The Neumann gap of a polyomino of 22 squares

· A B C · ·
D E F G H ·
I J K L M ·
N · O P · ·
Q · R S T U
V · · · · ·

With ∂ψ/∂n = 0 on the boundary of these 22 unit squares, the continuum −∇² has λ₁ = 0. Bound λ₂. Does the Payne–Weinberger bound for convex regions survive?

Bounds are rounded outwards (lower ones down, upper ones up). Widths and ratios come from the printed bounds.

Let m be the mean of ψ on a square. Over adjacent pairs, Σ(m − m′)² ≤ ∫|∇ψ|², and the variance within the squares is at most ∫|∇ψ|²/π². Adding the variances between and within them gives 1/λ₂ ≤ 1/a + 1/π², where a is the gap of the squares' graph Laplacian.

Dropping AE, CG, DI, EJ, GL, HM, OP and RS leaves a tree. Join every pair of squares by its path. By Cauchy–Schwarz, 22/a is at most the largest total length of the paths through one link.

link | smaller side | sizes | each side's summed distances to it | total length
FK | ABCDEFGH | 8, 14 | 11, 35 | 8×14 + 14×11 + 8×35 = 546
KL | LMPSTU | 6, 16 | 11, 37 | 6×16 + 16×11 + 6×37 = 494
JK | IJNQV | 5, 17 | 10, 39 | 5×17 + 17×10 + 5×39 = 450
IJ | INQV | 4, 18 | 6, 56 | 4×18 + 18×6 + 4×56 = 404
LP | PSTU | 4, 18 | 6, 54 | 4×18 + 18×6 + 4×54 = 396
IN | NQV | 3, 19 | 3, 74 | 3×19 + 19×3 + 3×74 = 336
PS | STU | 3, 19 | 3, 72 | 3×19 + 19×3 + 3×72 = 330
BF | ABC | 3, 19 | 2, 55 | 3×19 + 19×2 + 3×55 = 260
NQ | QV | 2, 20 | 1, 93 | 2×20 + 20×1 + 2×93 = 246
ST | TU | 2, 20 | 1, 91 | 2×20 + 20×1 + 2×91 = 242
EF | DE | 2, 20 | 1, 57 | 2×20 + 20×1 + 2×57 = 174
FG | GH | 2, 20 | 1, 57 | 2×20 + 20×1 + 2×57 = 174
KO | OR | 2, 20 | 1, 51 | 2×20 + 20×1 + 2×51 = 162
QV | V | 1, 21 | 0, 113 | 21 + 113 = 134
TU | U | 1, 21 | 0, 111 | 21 + 111 = 132
DE | D | 1, 21 | 0, 77 | 21 + 77 = 98
GH | H | 1, 21 | 0, 77 | 21 + 77 = 98
AB | A | 1, 21 | 0, 75 | 21 + 75 = 96
BC | C | 1, 21 | 0, 75 | 21 + 75 = 96
OR | R | 1, 21 | 0, 71 | 21 + 71 = 92
LM | M | 1, 21 | 0, 63 | 21 + 63 = 84

So a ≥ 11/273 and λ₂ ≥ 0.0401. The full Laplacian has the diagonal (2, 3, 2, 2, 4, 4, 4, 2, 3, 3, 4, 4, 2, 2, 3, 3, 2, 2, 3, 2, 1, 1). With 0.118 taken off it, the pivots are 1.88, 2.35, 1.46, 1.88, 2.66, 2.71, 2.50, 1.48, 2.21, 1.64, 2.29, 2.46, 0.347, 0.642, 0.603, −14.8, 1.60, 1.79, 2.40, 1.47, 0.200, 0.0014. Only P's is negative, so a > 0.118 and λ₂ ≥ 0.116. From above, try a bilinear ψ with these corner values:

  ·   1   1  −1  −2   ·   ·
  5   3   1  −1  −3  −4   ·
  6   4   1  −2  −4  −4   ·
 11   8  −2  −5  −5  −5   ·
 17  17  −7  −7 −10 −13 −14
 22  22  −8  −9 −11 −13 −14
 24  24   ·   ·   ·   ·   ·

Summed from A to V, ∫|∇ψ|² = (16 + 24 + 16 + 30 + 40 + 40 + 30 + 4 + 160 + 304 + 108 + 34 + 6 + 360 + 96 + 96 + 150 + 16 + 52 + 40 + 6 + 24)/6 = 826/3, ∫ψ² = (88 + 12 + 118 + 744 + 202 + 22 + 240 + 508 + 1972 + 412 + 198 + 592 + 732 + 6498 + 1038 + 1686 + 13764 + 2170 + 3106 + 4990 + 6564 + 19056)/36 = 16178/9 and ∫ψ = 1. Without its mean, ψ gives λ₂ ≤ 0.154. On triangles of diameter h, Crouzeix–Raviart elements with Liu's correction, and conforming linear ones, give these lower and upper bounds:

h | edges | lower | upper | width/upper | time
1 | 147 | 0.127 | 0.154 | 18% | 8 ms
1/2 | 558 | 0.134 | 0.145 | 7.6% | 20 ms
1/4 | 2172 | 0.1368 | 0.1408 | 2.8% | 30 ms
1/8 | 8568 | 0.1380 | 0.1396 | 1.1% | 0.3 s (also bounding λ₃ to λ₆)

The farthest corners are 4 apart across and 6 in height. For a convex region, Payne and Weinberger would give λ₂ ≥ π²/52 ≥ 0.1898. Here that is false: it is 1.36 times the upper bound 0.1396, and the bilinear trial state already refutes it.